Ising model on the honeycomb lattice, with J₁, J₃ and J₄

The infinite honeycomb lattice consists of the integer points (x, y) with x − y not divisible by 3, with metric R² = x² + xy + y². Each site has a spin σ = ±1, and H = Σ J σᵢσⱼ, counting each pair once, with couplings labelled by symmetry class.

class | R² | example | pairs per site
1 | 1 | (1,0) to (0,1) | 3/2
3 | 4 | (−1,0) to (1,0) | 3/2
4 | 7 | (−2,0) to (0,1) | 3

Bound the ground-state energy per site, E₀, for (J₁, J₃, J₄) = (8, −2, −1), (3, −1, −1), (−3, 1, 1) and (6, 6, −5).

With spatial averages C = ⟨σᵢσⱼ⟩, the energy per site is E = (3/2)J₁C₁ + (3/2)J₃C₃ + 3J₄C₄. An inequality that holds in every state of a small cluster can be averaged over all the cluster's symmetry images. That makes it a linear constraint on these moments in any configuration, periodic or not. Below, a, b, c, … are the values on a cluster's sites, in order, and brackets give the classes of their pairs. Each step adds a constraint that the last optimum violates, and minimizes E again. The steps were picked from a wider search, with the final certificate known.

For (8, −2, −1), E = 12C₁ − 3C₃ − 3C₄. Term by term, E ≥ −18 at the moments (C₁, C₃, C₄) = (−1, 1, 1).
On the parallelogram a (2,0), b (−1,1), c (0,1), d (1,0) [bc, cd, da in class 1; ab in 4], one of a = b, b ≠ c, c ≠ d, d ≠ a must fail. Their failure rates obey (1 − C₄)/2 + 3(1 + C₁)/2 ≥ 1, or L₁ = 2 + 3C₁ − C₄ ≥ 0. It was −2 at the last optimum; now linear programming gives E ≥ −12 at (−1, 1, −1).
On the 4-site cluster a (0,2), b (2,0), c (1,0), d (0,1) [bc, cd, da in 1; ab in 3], one of a = b, b ≠ c, c ≠ d, d ≠ a must fail. Their failure rates obey (1 − C₃)/2 + 3(1 + C₁)/2 ≥ 1, or L₂ = 2 + 3C₁ − C₃ ≥ 0. It was −2; now E ≥ −10 at (−1/3, 1, 1).
On a (0,−1), b (1,0), c (2,0), d (0,1) [bc, bd in 1; ab, cd in a further class 2, with R² = 3; ad in 3; ac in 4], ⟨(b+c+d−a)²⟩ = 4 + 4C₁ − 2C₃ − 2C₄, so L₃ = 2 + 2C₁ − C₃ − C₄ ≥ 0. It was −2/3; now E ≥ −9 at (−1/2, 1/2, 1/2).
On a (1,−1), b (1,0), c (2,0), d (−1,1), e (0,2) [ab, bc in 1; ac, bd, be, de in 2; ad, ce in 3; ae, cd in 4], ⟨(a+b+c−d−e)²⟩ = 5 + 4C₁ − 4C₃ − 4C₄ ≥ 1, as the sum is odd, so L₄ = 1 + C₁ − C₃ − C₄ ≥ 0. It was −1/2; now E ≥ −42/5 at (−3/5, 1/5, 1/5).
On a (1,−1), b (−1,0), c (1,0), d (2,0), e (−1,1), f (−2,2), g (0,2), k (1,2), add these lines, whose means follow the arrows:
  6ac + 5cd + 2gk + be + ef → 15C₁
  −(ae + bc) − 2(ck + dg) → −6C₃
  −cf − 2ag → −3C₄
  5ad + bf − (ab + ce) − 2(cg + dk) → 0, in class 2
  fk − ak → 0, in a further class 5, with R² = 9
Over 2⁸ states the least sum is −10, so L₅ = 10 + 15C₁ − 6C₃ − 3C₄ ≥ 0. It was −4/5; now E ≥ −8 at (−2/3, 0, 0).
The certificate is E + 8 = (3/2)L₁ + (1/2)L₅, in which no term is negative. From above, a search of periodic cells suggests σ = −1 only where x − y ≡ 1, 4, 8, 11 mod 12 (8-site cell). Per cell 10 of 12, 6 of 12 and 12 of 24 pairs are antiparallel, which matches the optimum, so E₀ = −8.
Relative to the ordering energy (a uniformly random configuration’s energy minus this one’s), 8, the gap went 125%, 50%, 25%, 13%, 5.0%, 0, and dropping one constraint reopens it to 30% (L₁) or 5.0% (L₅). For general couplings the multipliers are (3J₁ + 9J₃ − 6J₄)/8 on L₁, (3J₁ + 3J₃ + 18J₄)/4 on L₂ and (−J₁ − 3J₃ − 6J₄)/8 on L₅. Varying J₄ alone, the proof holds for −1 ≤ J₄ ≤ −1/3. Above −1/3 the structure is beaten by σ = −1 only where x − y ≡ 1 mod 3 (2-site cell), with moments (−1, −1, −1).

For (3, −1, −1), E = (9/2)C₁ − (3/2)C₃ − 3C₄. With L₁ to L₅, E ≥ −4 at (−1/3, −1/3, 1).
On a (1,0), b (0,−2), c (−1,1), d (2,0) [da in 1; ab, bc, cd in 4], one of a = b, b = c, c = d, d ≠ a must fail. Their failure rates obey 3(1 − C₄)/2 + (1 + C₁)/2 ≥ 1, or L₆ = 2 + C₁ − 3C₄ ≥ 0. It was −4/3; now E ≥ −15/4 at (−1/2, 0, 1/2).
On a (1,0), b (0,1), c (2,1), d (3,1), e (0,2) [ab, be, cd in 1; ac, ae, ce in 2; bc in 3; ad, de in 4; bd in 5], ⟨(a+b−c−d+e)²⟩ = 5 + 6C₁ − 2C₃ − 4C₄ − 2C₂ − 2C₅ ≥ 1, so 2 + 3C₁ − C₃ − 2C₄ − C₂ − C₅ ≥ 0. On a (1,−1), b (−1,0), c (1,0), d (2,0), e (0,2) [ac, cd in 1; ab, ad, ce in 2; bc, de in 3; ae, be in 4; bd in 5], ⟨(a+b+c+d−e)²⟩ = 5 + 4C₁ − 4C₄ + 2C₂ + 2C₅ ≥ 1, so 2 + 2C₁ − 2C₄ + C₂ + C₅ ≥ 0. Adding these two cancels C₂ and C₅ and leaves L₇ = 4 + 5C₁ − C₃ − 4C₄ ≥ 0. It was −1/2; now E ≥ −46/13 at (−7/13, 7/39, 11/39).
On a (−1,0), b (1,0), c (2,0), d (−1,1), e (0,1), f (2,1), g (−2,2), k (0,2), l (1,2), add:
  2(cf + de + fl) + ad + bc + be + dg + ek + kl → 12C₁
  −(bl + ck) − 2ef → −4C₃
  −(ak + bg + cd + dl) → −4C₄
  ag + cl − (ce + el) → 0, in class 2
  ac + gl − 2df → 0, in class 5
Over 2⁹ states the least sum is −8, so L₈ = 2 + 3C₁ − C₃ − C₄ ≥ 0. It was −1/13; now E ≥ −7/2 at (−1/2, 1/6, 1/3).
The certificate is E + 7/2 = (1/2)L₄ + (1/2)L₇ + (1/2)L₈. Take σ = −1 only where 4x − y ≡ 1, 2, 4, 8, 10, 11, 17, 19 mod 24 (16-site cell). Per cell 18 of 24, 10 of 24 and 16 of 48 pairs are antiparallel, which matches the optimum, so E₀ = −7/2.
Relative to the ordering energy, 7/2, the gap went 14%, 7.1%, 1.1%, 0, and dropping one constraint reopens it to 10% (L₄), 7.1% (L₇) or 1.1% (L₈). As C₁ = −1/2 − (1/2)L₄ + (1/2)L₈, any configuration within ε of E₀ has −1/2 − ε ≤ C₁ ≤ −1/2 + ε.

For (−3, 1, 1), E = −(9/2)C₁ + (3/2)C₃ + 3C₄. With L₁ to L₈, E ≥ −9 at (1, −1, −1).
On the parallelogram a (2,0), b (1,0), c (0,1), d (−1,1) [ab, bc, cd in 1; da in 4], one of a = b, b = c, c = d, d ≠ a must fail. Their failure rates obey 3(1 − C₁)/2 + (1 + C₄)/2 ≥ 1, or L₉ = 2 − 3C₁ + C₄ ≥ 0. It was −2; now E ≥ −6 at (1/3, −1, −1).
On the sites of L₃, ⟨(a−b+c+d)²⟩ = 4 − 4C₁ + 2C₃ + 2C₄, so L₁₀ = 2 − 2C₁ + C₃ + C₄ ≥ 0. It was −2/3; now E ≥ −5 at (1/3, −1/3, −1).
On a (1,0), b (2,0), c (−1,1), d (0,−2) [ab in 1; bc, cd, da in 4], one of a = b, b ≠ c, c ≠ d, d ≠ a must fail. Their failure rates obey (1 − C₁)/2 + 3(1 + C₄)/2 ≥ 1, or L₁₁ = 2 − C₁ + 3C₄ ≥ 0. It was −4/3; now E ≥ −9/2 at (1/2, −1/2, −1/2).
On the sites of L₄, ⟨(a−b+c+d+e)²⟩ = 5 − 4C₁ + 4C₃ + 4C₄ ≥ 1, so L₁₂ = 1 − C₁ + C₃ + C₄ ≥ 0. It was −1/2; now E ≥ −15/4 at (1/2, 0, −1/2).
On a (0,−1), b (1,−1), c (−1,0), d (1,0), e (2,0), f (−1,1), g (0,1), k (0,2), add:
  −(bd + de + fg + gk) − 2(ab + ac + cf) → −10C₁
  2ek → 2C₃
  2(ae + bk + ck + ef) → 8C₄
  2(af + bc) − (bg + df + dk + eg) → 0, in class 2
Over 2⁸ states the least sum is −8, so L₁₃ = 4 − 5C₁ + C₃ + 4C₄ ≥ 0. It was −1/2; now E ≥ −18/5 at (3/5, −1/5, −1/5).
On the sites of L₈, add:
  −(ad + bc + be + dg + ek + kl) − 2(cf + de + fl) → −12C₁
  2ef + bl + ck → 4C₃
  ak + bg + cd + dl → 4C₄
  ag + cl − (ce + el) → 0, in class 2
  ac + gl − 2df → 0, in class 5
Over 2⁹ states the least sum is −8, so L₁₄ = 2 − 3C₁ + C₃ + C₄ ≥ 0. It was −1/5; now E ≥ −7/2 at (1/2, −1/6, −1/3).
The certificate is E + 7/2 = (1/2)L₁₂ + (1/2)L₁₃ + (1/2)L₁₄. Take σ = −1 only where 4x − y ≡ 1, 2, 5, 7, 10, 11, 16, 20 mod 24 (16-site cell). Per cell 6 of 24, 14 of 24 and 32 of 48 pairs are antiparallel, which matches the optimum, so E₀ = −7/2.
Relative to the ordering energy, 7/2, the gap went 157%, 71%, 43%, 29%, 7.1%, 2.9%, 0, and dropping one constraint reopens it to 10% (L₁₂), 7.1% (L₁₃) or 2.9% (L₁₄). The simpler choice of σ = −1 only where x + y ≡ 0, 1, 2 mod 6 (12-site cell) has moments (5/9, 1/9, −1/3), so the certificate's nonzero terms are L₁₂ = 2/9 and L₁₄ = 1/9, and it lies (1/2)·(2/9) + (1/2)·(1/9) = 1/6 above the lower bound.

For (6, 6, −5), E = 9C₁ + 9C₃ − 15C₄. With L₁ to L₁₄, E ≥ −21 at (−1/2, −1, 1/2).
On a (1,0), b (2,0), c (3,1), d (0,2) [ab in 1; ad, bc in 2; bd in 3; ac, cd in 4], ⟨(a+b−c+d)²⟩ = 4 + 2C₁ + 2C₃ − 4C₄, so L₁₅ = 2 + C₁ + C₃ − 2C₄ ≥ 0. It was −1/2; now E ≥ −87/5 at (−3/5, −1, 1/5).
On a (2,0), b (0,−1), c (0,1), d (2,1) [da in 1; bc, cd in 3; ab in 4], one of a = b, b ≠ c, c ≠ d, d ≠ a must fail. Their failure rates obey (1 − C₄)/2 + 2(1 + C₃)/2 + (1 + C₁)/2 ≥ 1, or L₁₆ = 2 + C₁ + 2C₃ − C₄ ≥ 0. It was −4/5; now E ≥ −33/2 at (−1/2, −1/2, 1/2).
On a (1,0), b (2,0), c (−1,1), d (0,2), e (1,2) [ab, de in 1; ac, ad, be, cd in 2; ae, bd in 3; bc, ce in 4], ⟨(a+b−c+d+e)²⟩ = 5 + 4C₁ + 4C₃ − 4C₄ ≥ 1, so L₁₇ = 1 + C₁ + C₃ − C₄ ≥ 0. It was −1/2; now E ≥ −72/5 at (7/10, −4/5, 9/10).
On a (1,−1), b (4,−1), c (1,0), d (2,0), e (0,1), f (3,1), g (0,2), k (1,2), l (1,3), add:
  3(cd + ce + eg) → 9C₁
  3(dg + fl) → 6C₃
  −3(ag + bc + cf + dl + el) − 6fg → −21C₄
  3(bf + cg + de) − 3(bd + df + gl) → 0, in class 2
  2(ab + ak + bk) − 3(cl + ef) → 0, in class 5
  3af − 3be → 0, in a further class 6, with R² = 12
  3bl − 3bg → 0, in a further class 7, with R² = 13
Over 2⁹ states the least sum is −14, so L₁₈ = 14 + 9C₁ + 6C₃ − 21C₄ ≥ 0. It was −17/5; now E ≥ −116/9 at (31/54, −25/27, 35/54).
On a (2,−2), b (0,−1), c (1,−1), d (−1,0), e (1,0), f (2,0), g (−1,1), k (0,1), l (2,1), m (−2,2), o (0,2), add:
  6(bc + bd + ce) + 3(dg + ek + gk) − 3(ac + ef + ko) → 18C₁
  6de + 3(af + bk + cg + fo + mo) → 21C₃
  −3(ad + ak + bf + bm + cl + em + fg) − 6(co + do) → −33C₄
  6(be + cd) + 3(bg + ck + dk + eg + lo) − 3(ab + ae + cf + dm + el + fk + go) − 6eo → 0, in class 2
  5(al + gl) + 2ag − 3(cm + df) − 6bo → 0, in class 5
  3ao − 3bl → 0, in class 6
  3lm − 3dl → 0, in class 7
Over 2¹¹ states the least sum is −26, so L₁₉ = 26 + 18C₁ + 21C₃ − 33C₄ ≥ 0. It was −9/2; now E ≥ −107/9 at (−7/27, −7/27, 13/27).
The certificate is E + 107/9 = 3L₁₇ + (2/9)L₁₈ + (2/9)L₁₉. Take σ = −1 only at (−1,0), (1,0), (4,0), (5,0), (0,1), (5,1), (1,2), (0,5), (1,5), with periods (3,3), (−3,6) (18-site 3×3 cell). Per cell 17 of 27, 17 of 27 and 14 of 54 pairs are antiparallel, which matches the optimum, so E₀ = −107/9.
Relative to the ordering energy, 107/9, the gap went 77%, 46%, 39%, 21%, 8.4%, 0, and dropping one constraint reopens it to 2.3% (L₁₇), 1.8% (L₁₈) or 8.4% (L₁₉). For general couplings the multipliers are (9J₁ − 3J₃ + 6J₄)/2 on L₁₇, (4J₁ − 5J₃ − 2J₄)/18 on L₁₈ and (4J₃ − 5J₁ − 2J₄)/18 on L₁₉. Varying J₃ alone, the proof holds for 5 ≤ J₃ ≤ 34/5. Above 34/5 the structure is beaten by σ = −1 only where x − y ≡ 1, 2 mod 6 (4-site cell), with moments (1/3, −1, 1/3).

The searches whose results were kept took 0.6 s.